Conditions for an energy difference from 2-RDM bounds: 10 electrons in 8 orbitals of the molecule C=C(C)C(=O)Cl

The molecule C₄H₅ClO (SMILES C=C(C)C(=O)Cl, with its heavy atoms numbered from the left). Its heavy atoms lie in the xy plane. Bond lengths in Å: C1–C2 1.33; C2–C4 1.47; C4–O 1.19. We keep 10 electrons in 8 localized RHF/6-31G orbitals, and freeze the other 44. Filled in the mean field: 1 = σ(C2–C4), 2 = πz(C4–O), 3 = p(O), 4 = pz(Cl), 5 = πz(C1–C2). Empty: 6 = πz*(C4–O), 7 = πz*(C1–C2), 8 = σ*(C2–C4).

H = Σ h_pq E_pq + ½ Σ (pq|rs)(E_pq E_rs − δ_qr E_ps), where E_pq = a_p†a_q + b_p†b_q, and a and b annihilate up and down electrons. Our bounds are for this finite model, defined by these rounded integrals, with h_pq = h_qp, (pq|rs) = (qp|rs) = (rs|pq) and all others zero. Repulsion integrals under 15 were replaced by their mean field. All energies are in millihartree.
h11 = −4160, h22 = −3902, h33 = −3874, h44 = −2683, h55 = −2848, h66 = −3511, h77 = −2464, h88 = −3069, h13 = 115, h18 = 183, h24 = −37, h25 = −128, h26 = 77, h27 = −72, h45 = −20, h46 = −211, h56 = −190, h57 = 353, h67 = 41
(11|11) = 721, (11|22) = 357, (11|33) = 305, (11|44) = 241, (11|55) = 388, (11|66) = 454, (11|77) = 382, (11|88) = 654, (22|22) = 585, (22|33) = 581, (22|44) = 223, (22|55) = 230, (22|66) = 513, (22|77) = 218, (22|88) = 353, (33|33) = 732, (33|44) = 213, (33|55) = 212, (33|66) = 475, (33|77) = 204, (33|88) = 312, (44|44) = 512, (44|55) = 166, (44|66) = 260, (44|77) = 159, (44|88) = 235, (55|55) = 439, (55|66) = 267, (55|77) = 455, (55|88) = 399, (66|66) = 538, (66|77) = 252, (66|88) = 441, (77|77) = 501, (77|88) = 401, (88|88) = 649
(15|15) = 25, (16|16) = 32, (17|17) = 19, (18|18) = 152, (23|23) = 27, (26|26) = 154, (38|38) = 15, (46|46) = 18, (56|56) = 24, (57|57) = 134, (58|58) = 15, (68|68) = 27, (78|78) = 19
(11|18) = −20, (11|24) = 17, (11|25) = 32, (11|26) = 100, (11|38) = 36, (11|46) = 35, (11|56) = 23, (11|57) = −110, (11|67) = 26, (22|13) = −15, (22|18) = −68, (22|26) = −100, (22|27) = 33, (22|38) = −29, (22|46) = 47, (22|56) = 49, (22|57) = −24, (33|13) = −18, (33|18) = −49, (33|24) = −21, (33|26) = −155, (33|27) = 35, (33|38) = −56, (33|46) = 42, (33|56) = 40, (33|57) = −16, (33|67) = −16, (44|18) = −29, (44|26) = 32, (44|46) = −49, (44|56) = 20, (44|57) = −27, (55|18) = 65, (55|26) = 36, (55|27) = −15, (55|38) = 21, (55|46) = 18, (55|56) = −39, (55|57) = −19, (55|67) = 19, (66|18) = −94, (66|25) = 27, (66|27) = 23, (66|46) = 45, (66|56) = 55, (66|57) = −44, (77|18) = 80, (77|25) = −15, (77|26) = 31, (77|27) = −21, (77|38) = 21, (77|46) = 16, (77|56) = −47, (77|67) = 17, (88|24) = 15, (88|25) = 24, (88|26) = 87, (88|38) = 36, (88|46) = 33, (88|57) = −114, (88|67) = 33
(12|16) = 20, (12|68) = −17, (15|16) = 15, (15|17) = −20, (15|68) = −17, (15|78) = −18, (16|28) = −15, (16|68) = −27, (17|78) = 18, (18|25) = −16, (18|26) = −32, (18|56) = −42, (18|57) = −38, (18|67) = 16, (23|36) = −16, (24|26) = 24, (25|26) = 21, (26|38) = 34, (26|67) = 15, (57|67) = −30, (58|78) = −16

Let Δ be the energy of the lowest doublet with 9 electrons less that of the lowest singlet with 10, which is an ionization energy within these orbitals. The difference of two lower bounds only estimates Δ. A rigorous window takes each lower bound against the other state's upper bound, so its width is the sum of the two gaps. Which conditions narrow it? The variational 2-RDM (two-electron reduced density matrix) lower bound, or bootstrap, is a semidefinite program. Its unknowns are the one- and two-body moments (expectation values), and it minimizes ⟨H⟩ under conditions that the true state meets. The moments that it finds, the minimizer, need not be those of any state. They can be taken real, and averaged over spin rotations and the changes of orbitals' signs that leave H unchanged. For an open shell, averaging over rotations makes the program smaller but the bound weaker. We start with the sum rules ⟨N⟩ = 10, ⟨E_pq N⟩ = 10⟨E_pq⟩ and ⟨S²⟩ = 0 for the singlet, or ⟨N⟩ = 9, ⟨E_pq N⟩ = 9⟨E_pq⟩ and ⟨S²⟩ = ¾ for the doublet, and with ⟨O†O⟩ ≥ 0 for every O that removes two electrons (the P condition), adds two (Q) or moves one (G). At each step we try further conditions, going on to larger ones, up to a limit, if none gains much. We shortlist them by their results, and from that list keep for both states the cheapest that narrows the window at least three quarters as much as the best. Where a cost differs between the states we give the larger.

For orbital 1, say, α1 = a1†a1, β1 = b1†b1, α1′ = 1 − α1, n1 = E11, m1 = 2 − n1, q1 = n1 − 1, S1 is its spin, and z1 and s1 project on zero and single occupation. Numbers are computed in floating point unless they are called proved. Proved bounds are rounded outwards. Unproved energies and gains can be off by 1 in their last digit, as we round them so that they add up. Working uses the printed numbers, an expectation value given without working uses the unrounded moments, and a 0 may be a small number rounded.

The upper bounds come from trial states. Their main configurations are given as the number of electrons in each orbital, with their weights rounded down.
With 10 electrons, the lowest singlet eigenvector is at −20461.032, with 22222000 91.6%, 22220020 3.3%, 20222200 2.8%, 02222002 0.42%, 21222100 0.24%, 12221101 0.19%.
With 9 electrons, the lowest doublet eigenvector is at −20049.508, with 22221000 65.5%, 21222000 22.7%, 20221200 2.0%, 21221100 1.8%, 20222100 1.5%, 22212000 1.3%.
They put Δ at 411.524.

Step 1. P, Q and G leave gaps of 8.735 and 21.886. So the difference of the two lower bounds has an error of −13.151, and the window on Δ has width 30.621.

We look at the singlet. We show a few of the moments, rounded, in units of 10⁻⁴. We mostly pick ones that differ a lot from the trial state's, or that a test below depends on.
moment | meaning | trial state | minimizer
m1n7 | holes in σ(C2–C4) times electrons in πz*(C1–C2) | 26 | 217
m1n8 | holes in σ(C2–C4) times electrons in σ*(C2–C4) | 235 | 342
m2n7 | holes in πz(C4–O) times electrons in πz*(C1–C2) | 92 | 392
m5n6 | holes in πz(C1–C2) times electrons in πz*(C4–O) | 122 | 441
n6n7 | electrons in πz*(C4–O) times electrons in πz*(C1–C2) | 76 | 464
E62E83 | electrons from πz(C4–O) to πz*(C4–O) and from p(O) to σ*(C2–C4) | −747 | −1152
E81E65 | electrons from σ(C2–C4) to σ*(C2–C4) and from πz(C1–C2) to πz*(C4–O) | 866 | 1301
Against the trial state, the minimizer changes the terms of H that move no electrons by +13.37. Among the others, it saves most on moving two electrons from σ(C2–C4) and πz(C1–C2) to πz*(C4–O) and σ*(C2–C4) (−3.66), then two electrons from πz(C4–O) and p(O) to πz*(C4–O) and σ*(C2–C4) (−2.75), then a pair from σ(C2–C4) to σ*(C2–C4) (−2.33).
With K = n6 + n7 + n8 electrons excited, ⟨K(K − 1)⟩/⟨K⟩ would be 1 for double excitations alone. It is 1.06 in the trial state and 1.72 in the minimizer, whose excitations come in larger bunches.

To find the numbered tests, we scan thousands of simple inequalities at the minimizer, and pick a few that it breaks, favouring short ones with a large estimated gain.

(1) X = β7 + α8 − α1′ takes integer values, so X(X − 1) ≥ 0.
⟨½X(X − 1)⟩ = ⟨α1′ − α1′β7 − α1′α8 + β7α8⟩ = 103 − 54 − 100 + 33 = −18, which is impossible. The trial state gives 6.4. Mixing in 18/24.4 ≈ 74% of the trial state would repair it, so alone it can close at most that much of the gap.

We look at the doublet. The unit is now 10⁻³.
moment | meaning | trial state | minimizer
m4 | holes in pz(Cl) | 34 | 123
q5 | excess electrons in πz(C1–C2) | 264 | 371
s5 | πz(C1–C2) singly occupied | 720 | 609
S3·S8 | spin correlation of p(O) and σ*(C2–C4) | −2 | −10
E75² | a pair from πz(C1–C2) to πz*(C1–C2) | −72 | −169
Against the trial state, the minimizer changes the terms of H that move no electrons by +35.13. Among the others, it saves most on moving a pair from πz(C1–C2) to πz*(C1–C2) (−12.95), then an electron from pz(Cl) to πz*(C4–O) (−5.75), then two electrons from πz(C4–O) and p(O) to πz*(C4–O) and σ*(C2–C4) (−5.67).

(2) The spin of σ*(C2–C4) can't pair fully with σ(C2–C4) and p(O) at once. They have spin j ≤ 1, and its product with a spin ½ is at least −(j + 1)/2. So S8·(S1 + S3) ≥ −s8.
⟨s8 + S1·S8 + S3·S8⟩ = 14 + (−8) + (−10) = −4, which is impossible. The trial state gives 4.1. So alone it can close at most 4/8.1 ≈ 49% of the gap.

(3) X = α5 + β5 + α7 − 1 takes integer values, so X(X − 1) ≥ 0.
⟨½X(X − 1)⟩ = ⟨1 − α5 − β5 − α7 + α5β5 + α5α7 + β5α7⟩ = 1000 − 685 − 685 − 26 + 381 + 3 + 4 = −8, which is impossible. The trial state gives 3.7.

Erdahl's T1 condition is ⟨O†O + OO†⟩ ≥ 0 for any sum O of products of three annihilators. The three-body terms cancel. T2 is like T1, but for products of a creator followed by two annihilators. T2′ extends T2 by letting each of its two squares add its own single annihilators, on any of the same orbitals, to O. Braces limit O to some orbitals. Three sets in braces give the orbitals for each of O's three factors. We can ask that a few orbitals have a positive reduced density matrix, with only the electron numbers and spins that the other orbitals can complete. Its higher moments are new unknowns, shared with any other condition on those orbitals.
A condition's cost is its number of Lagrange multipliers: one for an equation or inequality, and r(r + 1)/2 for each spin block with r rows, which makes 6304 for P, Q and G. Its gain is the rise in the bound when we add it and solve again.
To search for good orbitals for a type of condition, we estimate the gains of many choices for one state, solve with up to three of the most promising, and list the best for that state. Other candidates may just take the orbitals of a numbered test. In all we solve with 14 conditions, and list 10.
condition | cost | singlet's gain | doublet's gain | error | width
(1) alone | 1 | 0.107 | 0.000 | −13.258 | 30.514
(2) alone | 1 | 0.000 | 0.307 | −12.844 | 30.314
(3) for every choice of orbitals | 56 | 0.009 | 0.646 | −12.514 | 29.966
density matrix of {5,6,7} | 105 | 1.366 | 3.370 | −11.147 | 25.885
density matrix of {1,3,8} | 105 | 0.334 | 1.765 | −11.720 | 28.522
(1) for every choice of orbitals | 168 | 0.129 | 0.142 | −13.138 | 30.350
T2 on {5,6}†{6,7}{4,5,6} | 308 | 0.364 | 0.657 | −12.858 | 29.600
T1 on {5,6}{2,4,5}{2,5,6,7} | 423 | 0.564 | 3.707 | −10.008 | 26.350
T2′ on {1,3,8} | 606 | 0.221 | 1.135 | −12.237 | 29.265
density matrix of {2,5,6,7} | 944 | 2.722 | 6.461 | −9.412 | 21.438
We keep the density matrix of {2,5,6,7}, and the gaps become 6.013 and 15.425.

Step 2. The doublet has the larger gap.
moment | meaning | trial state | minimizer
m4 | holes in pz(Cl) | 34 | 101
s5 | πz(C1–C2) singly occupied | 720 | 629
z1 | σ(C2–C4) empty | 5 | 10
m1n8 | holes in σ(C2–C4) times electrons in σ*(C2–C4) | 28 | 44
E75² | a pair from πz(C1–C2) to πz*(C1–C2) | −72 | −120

The negative eigenvalues of the whole T1 matrix, over spin orbitals, add up to −276 in those units, with most weight on products of the orbitals 128 (10%), 158 (8%), 126 (7%) and 256 (6%). Those of T2 add up to −1264, led by 6†26 (4%), 6†18 (3%), 6†28 (3%) and 6†58 (2%).

(4) This tests the amplitude for moving an electron from πz(C1–C2) to πz*(C1–C2) with the T1 operators u = a1b5a8 and v = a1b7a8, writing (u,v) for ⟨u†v + vu†⟩.
(u,u) = ⟨α1β5α8 + α1′β5′α8′⟩ = ⟨α1′ − α1′β5 − α1′α8 + β5α8⟩ = 15 − 9 − 14 + 5 = −3, which is already impossible
(v,v) = ⟨α1β7α8 + α1′β7′α8′⟩ = ⟨α1′ − α1′β7 − α1′α8 + β7α8⟩ = 15 − 3 − 14 + 4 = 2
(u,v) = ⟨−b7†b5α1′ + b7†b5α8⟩ = −(−1) + 1 = 2
For O = 2u − v, (O,O) = 4(−3) + 2 − 4(2) = −18, which is impossible. The trial state gives 5.1. So alone it can close at most 18/23.1 ≈ 78% of the gap.

(5) W = S1·S8 − S1·S3 vanishes unless σ(C2–C4) has an unpaired electron. If only orbital 8 has one too, W ≥ −¾, and if only 3 has, W ≥ −¼. If both have, W is 0 in the quartet and ±½√3 in the doublets. So, rounding down, W ≥ −⅞ s1.
⟨⅞ s1 + S1·S8 − S1·S3⟩ = ⅞(10) + (−8) − 5 = −4.25, which is impossible. The trial state gives 2.1. So alone it can close at most 4.25/6.35 ≈ 67% of the gap.

Doublet or quartet limits O to that spin.
We solve with 21 conditions, and list 11. From a long list like this one we also drop some at random, but never the best of all for that state.
condition | cost | singlet's gain | doublet's gain | error | width
(5) alone | 1 | 0.030 | 0.265 | −9.177 | 21.143
(4) alone | 1 | 0.000 | 0.696 | −8.716 | 20.742
density matrix of {1,3,8} | 105 | 0.235 | 1.409 | −8.238 | 19.794
quartet T2 on {1,3,6,8} | 300 | 0.755 | 1.267 | −8.900 | 19.416
T1 on {1,2,3,6,8} | 875 | 1.900 | 2.412 | −8.900 | 17.126
density matrix of {1,5,7,8} | 944 | 1.220 | 1.531 | −9.101 | 18.687
density matrix of {1,3,6,8} | 944 | 1.541 | 2.654 | −8.299 | 17.243
T1 on {1,3}{6,7,8}{1,2,5,8} | 1136 | 1.451 | 3.164 | −7.699 | 16.823
T2 on {1,6,8}†{1,3,8}{2,3,6,8} | 2208 | 2.190 | 2.859 | −8.743 | 16.389
T1 on {1,2,3,6,7,8} | 2695 | 2.371 | 2.927 | −8.856 | 16.140
T1 on {1,2,5}{3,6,8}{1,2,3,5,7,8} | 2793 | 2.277 | 3.918 | −7.771 | 15.243
We keep T2 on {1,6,8}†{1,3,8}{2,3,6,8}, and the gaps become 3.823 and 12.566.

Step 3. The doublet has the larger gap. The unit is now 10⁻⁴.
moment | meaning | trial state | minimizer
m4 | holes in pz(Cl) | 338 | 1073
s5 | πz(C1–C2) singly occupied | 7195 | 6225
m1n8 | holes in σ(C2–C4) times electrons in σ*(C2–C4) | 275 | 402
S5·S8 | spin correlation of πz(C1–C2) and σ*(C2–C4) | 7 | 38
E75² | a pair from πz(C1–C2) to πz*(C1–C2) | −719 | −1221

(6) This tests the spins and occupations of σ(C2–C4), πz(C1–C2) and σ*(C2–C4) with the T1 operators u = a1b5a8, v = a1b7a8 and w = a1a5b8.
(u,u) = ⟨α1β5α8 + α1′β5′α8′⟩ = ⟨α1′ − α1′β5 − α1′α8 + β5α8⟩ = 152 − 90 − 124 + 43 = −19, which is already impossible
(v,v) = ⟨α1β7α8 + α1′β7′α8′⟩ = ⟨α1′ − α1′β7 − α1′α8 + β7α8⟩ = 152 − 44 − 124 + 38 = 22
(w,w) = ⟨α1α5β8 + α1′α5′β8′⟩ = ⟨α1′ − α1′α5 − α1′β8 + α5β8⟩ = 152 − 92 − 77 + 43 = 26
(u,v) = ⟨−b7†b5α1′ + b7†b5α8⟩ = −(−14) + 8 = 22
(u,w) = ⟨−a5†b8†b5a8⟩ = 25
(v,w) = ⟨−a8†b7†b8a5⟩ = 2
For O = 7u − 3v − 2w, (O,O) = 49(−19) + 9(22) + 4(26) − 42(22) − 28(25) + 12(2) = −2229, which is impossible. The trial state gives 689.

(7) X = β5 + α8 − α1′ takes integer values, so X(X − 1) ≥ 0.
⟨½X(X − 1)⟩ = ⟨α1′ − α1′β5 − α1′α8 + β5α8⟩ = 152 − 90 − 124 + 43 = −19, which is impossible. The trial state gives 12.7. So alone it can close at most 19/31.7 ≈ 60% of the gap.

We solve with 20 conditions, and list 11.
condition | cost | singlet's gain | doublet's gain | error | width
(7) alone | 1 | 0.000 | 0.144 | −8.599 | 16.245
(6) with any coefficients | 6 | 0.004 | 0.393 | −8.354 | 15.992
T1 on {1,5,7,8} | 220 | 0.316 | 0.544 | −8.515 | 15.529
density matrix of {2,4,5,6} | 944 | 0.029 | 2.871 | −5.901 | 13.489
density matrices of {1,5,7,8} and {2,4,5,6} | 1888 | 0.745 | 3.662 | −5.826 | 11.982
T2 on {2,4,5,6}†{2,6}{4,5,6,7} | 2236 | 0.000 | 1.372 | −7.371 | 15.017
T1 on {1,3,5,6,7,8} | 2695 | 0.842 | 1.645 | −7.940 | 13.902
T1 on {1,5}{3,6,7,8}{1,2,3,4,7} | 2811 | 0.429 | 1.678 | −7.494 | 14.282
T2′ on {2,4,5,6} | 2928 | 0.000 | 1.446 | −7.297 | 14.943
quartet T2 on {1,2,4,5,6,7,8}†{2,5,6,7,8}{4,5,6,7,8} | 5565 | 0.281 | 1.850 | −7.174 | 14.258
T1 on {1,2,3,5,6,7,8} | 6958 | 1.684 | 3.033 | −7.394 | 11.672
We keep the density matrices of {1,5,7,8} and {2,4,5,6}, and the gaps become 3.078 and 8.904.

Step 4. The doublet has the larger gap.
moment | meaning | trial state | minimizer
m3 | holes in p(O) | 34 | 243
s5 | πz(C1–C2) singly occupied | 7195 | 6772
m1n8 | holes in σ(C2–C4) times electrons in σ*(C2–C4) | 275 | 383
m3n8 | holes in p(O) times electrons in σ*(C2–C4) | 34 | 158
E62E83 | electrons from πz(C4–O) to πz*(C4–O) and from p(O) to σ*(C2–C4) | −643 | −1174

(8) This tests a diagonal element of T1 on σ(C2–C4), p(O) and σ*(C2–C4), with u = a1a3a8.
(u,u) = ⟨α1α3α8 + α1′α3′α8′⟩ = ⟨α8 + α1′α3′ − α1′α8 − α3′α8⟩ = 136 + 33 − 120 − 64 = −15, which is impossible. The trial state gives 3.1.

We solve with 11 conditions, and list 7.
condition | cost | singlet's gain | doublet's gain | error | width
T1 on {1,3,8} | 37 | 0.003 | 0.171 | −5.658 | 11.808
(8) for every choice of orbitals | 56 | 0.000 | 0.146 | −5.680 | 11.836
T2′ on {1,3,8} | 606 | 0.002 | 0.020 | −5.808 | 11.960
density matrix of {1,5,6,8} | 944 | 0.582 | 0.552 | −5.856 | 10.848
quartet T2 on {1,2,3,6,8} | 1275 | 0.507 | 0.481 | −5.852 | 10.994
T1 on {1,6,7}{2,5,6,8}{1,2,3,5,7,8} | 3951 | 0.671 | 1.367 | −5.130 | 9.944
T1 on {1,2,3,5,6,7,8} | 6958 | 1.022 | 1.902 | −4.946 | 9.058
We keep T1 on {1,2,3,5,6,7,8}, and the gaps become 2.056 and 7.002.

In one more step we find no promising test that differs much from the earlier ones. We solve with 8 conditions, but the one that we would keep narrows the window by only 7%. We stop without it.

For comparison, P, Q and G would leave 2.754 and 9.990 with all of T1 at a cost of 15792, or 0.199 and 1.065 with all of T2′ at a cost of 164856.

For the member of the multiplet with Sz = S, which S₊ annihilates, instead of the average over rotations, P, Q and G alone would cost 18200 and leave an energy gap of 13.255 for the doublet.

For the conditions that we kept, the Lagrange multipliers write H as a constant plus terms with nonnegative expectation values (a sum-of-squares certificate, too long to print). Rounding them and the trial states, checking in exact arithmetic and rounding the result outwards proves −20463.089 ≤ E(singlet) ≤ −20461.032 and −20056.511 ≤ E(doublet) ≤ −20049.508.
So 404.521 ≤ Δ ≤ 413.581.